Weighted clusters for the spin-1 bilinear-biquadratic model on the diamond-decorated diamond lattice, J = (1, 1), b = 0.5

Spins 1 sit on the infinite diamond lattice with every bond replaced by a bonded pair of sites, each joined to both its ends. Its 3D cell has ten sites (A1, A2, B1 to B8), and B1(0,−1,0) is B1 shifted by (0,−1,0) cells. Each cell's 20 bonds form two symmetry classes:
class 1, J₁ = 1: A1–B1, A1–B2, A1–B3, A1–B4, A1–B5, A1–B6, A1–B7, A1–B8, A2–B1(0,−1,0), A2–B2, A2–B3(−1,0,0), A2–B4, A2–B5(0,−1,0), A2–B6(−1,0,0), A2–B7(0,0,1), A2–B8(0,0,1) (making a connected net)
class 2, J₂ = 1: B1–B5, B2–B4, B3–B6, B7–B8 (making dimers)
H = Σ J [Sᵢ·Sⱼ + b (Sᵢ·Sⱼ)²] counts each bond once, with b = 0.5 and ħ = 1. Bound the ground-state energy per site, e.

Bounds are rounded outwards (lower ones down, upper ones up). Gaps and percentages come from the printed numbers.

Let c₁, c₂ be the means of ⟨S·S⟩ over each class and q₁, q₂ those of ⟨(S·S)²⟩ over each class. Then e = 1.6 c₁ + 0.4 c₂ + 0.8 q₁ + 0.2 q₂. One bond has S·S = −2, −1, 1 at total spin 0, 1, 2, with levels 0, −0.5, 1.5. Term by term, e ≥ −2 × 0.5 = −1.0000.

Any state bounds e from above. These repeat a unit along the given cell vectors, perhaps with commuting or disjoint gates on top, so that interval arithmetic can evaluate them on the infinite lattice.
optimized unit | repeated by | e ≤
ten unentangled spins | (1,0,0) (0,1,0) (0,0,1) | 0.4797
two 10-site clusters | (1,0,0) (1,−1,1) (0,1,1) | 0.0614
two 10-site clusters joined by four 3-site gates | (1,0,0) (1,−1,1) (0,1,1) | 0.0166

For Anderson's cluster bound, spread one cell's total couplings, 16 for c₁, 4 for c₂, 8 for q₁ and 2 for q₂, over the matching terms in a cluster, to make an operator W. Averaged over its symmetry copies, ⟨W⟩ = 10e in the ground state, so e ≥ λ/10 for its lowest eigenvalue λ. The weights can be tuned, and other terms added with weights that cancel over equivalent places, since neither changes that average. These are four of 10 clusters tried with tuned weights, each the best trade-off of bound and simplicity in its size range:
I, a class-2 bond with its two neighbours: B1, B5, A1, A2(0,1,0)
II, A1 with six of its eight neighbours: A1, B2, B6, B8, B3, B4, B7
III, A1 with seven of its eight neighbours: A1, B1, B2, B6, B8, B3, B4, B7
IV, a triangle with its seven neighbours: A1, B1, B5, A2(0,1,0), B2, B3, B4, B6, B7, B8

The table has certified lower bounds on e, with the number of free weights in brackets. The gap is from a row's best bound to the best trial state's energy, relative to 1.3167, that state's depth below the infinite-temperature energy 4/3.
cluster | sites | bonds by class | equal weights | tuned weights | added pair terms | added four-site terms | gap | seconds
I | 4 | 4+1 | −0.3404 | none free | none free | none free | 27% | <0.1
II | 7 | 6+3 | −0.1444 | none free | none free | none free | 12% | <0.1
III | 8 | 7+3 | −0.1306 | −0.0935 (4) | −0.0887 (10) | −0.0682 (36) | 6.4% | 2
IV | 10 | 10+4 | −0.1553 | −0.0506 (6) | −0.0487 (10) | not run | 5.0% | 11
On IV, tuned weights close 61% of the gap from −0.1553 and added pair terms 1.1%.

Number the sites of IV from 1 to 10. Each row's terms share its weight evenly.
for | terms | equal weight | mean in a ground state of that W | tuned weight
c₁ | 1–2, 1–3 | 3.2 | −0.314 | 4.11
c₁ | 1–5, 1–6, 1–7, 1–8, 1–9, 1–10 | 9.6 | −0.620 | 11.75
c₁ | 2–4, 3–4 | 3.2 | −0.947 | 0.14
c₂ | 2–3 | 1 | −1.000 | 1.74
c₂ | 5–7, 6–8, 9–10 | 3 | −1.000 | 2.26
q₁ | 1–2, 1–3 | 1.6 | 1.389 | 1.8
q₁ | 1–5, 1–6, 1–7, 1–8, 1–9, 1–10 | 4.8 | 1.352 | 5.83
q₁ | 2–4, 3–4 | 1.6 | 1.078 | 0.37
q₂ | 2–3 | 0.5 | 1.000 | 0.66
q₂ | 5–7, 6–8, 9–10 | 1.5 | 1.000 | 1.34
Equal weights let c₁ be −0.947 on 2–4 but −0.314 on the equivalent 1–2. Tuning gives these two terms the weights 0.070 and 2.1, and both means become −0.598 in a mixture of the tuned W's lowest states. For total Sᶻ = 0, 1, 2, 3, 4, W's lowest levels are −0.5061, −0.5061, −0.5061, −0.5025, −0.5025, and no other sector goes below the least of them. With these rounded weights, interval Cholesky factorization proves W ≥ −0.5062, so e ≥ −0.0507. The table's −0.0506 comes from a separate certificate, with the weights tuned to seven decimals.

The best lower bound is the table's entry for IV with added pair terms, whose certificate isn't printed. So −0.0487 ≤ e ≤ 0.0166, which is 0.4631 to 0.5284 below the unentangled state's 0.4797. Diagonalizing 10 sites with periods (1,0,0) (0,1,0) (0,0,1) gives an uncertified −0.0464.
uncertified mean | optimum of cluster IV | best trial state | difference × coefficient in e
c₁ | −0.5998 | −0.5670 | 0.0525
c₂ | −0.9972 | −1.0000 | −0.0011
q₁ | 1.3875 | 1.4047 | 0.0138
q₂ | 1.0001 | 1.0000 | −0.00002
The last column adds up to 0.0652, which differs from cluster IV's gap of 0.0653 owing to rounding.

Retuning cluster III, without added terms, at other values of b gives these bounds, beside its uncertified means:
b | e ≥ | c₁ | c₂ | q₁ | q₂
−0.1 | −1.8169 | −1.08 | 0.72 | 2.10 | 1.00
0.1 | −1.1638 | −0.65 | −1.00 | 1.47 | 1.00
0.3 | −0.6207 | −0.64 | −1.00 | 1.42 | 1.00
0.7 | 0.4161 | −0.58 | −1.00 | 1.31 | 1.00
0.9 | 0.9070 | −0.54 | −1.00 | 1.25 | 1.00
1.3 | 1.7562 | −0.29 | −1.00 | 1.01 | 1.00
Used as a trial state at another b, the original ground state has energy e + (1.6 q₁ + 0.4 q₂)(b − 0.5), which can't be below that row's bound. Since e ≤ 0.0166, b = 0.9 gives 1.6 q₁ + 0.4 q₂ ≥ (0.9070 − 0.0166)/0.4 ≥ 2.226 and b = 0.1 gives 1.6 q₁ + 0.4 q₂ ≤ (−1.1638 − 0.0166)/(−0.4) ≤ 2.951.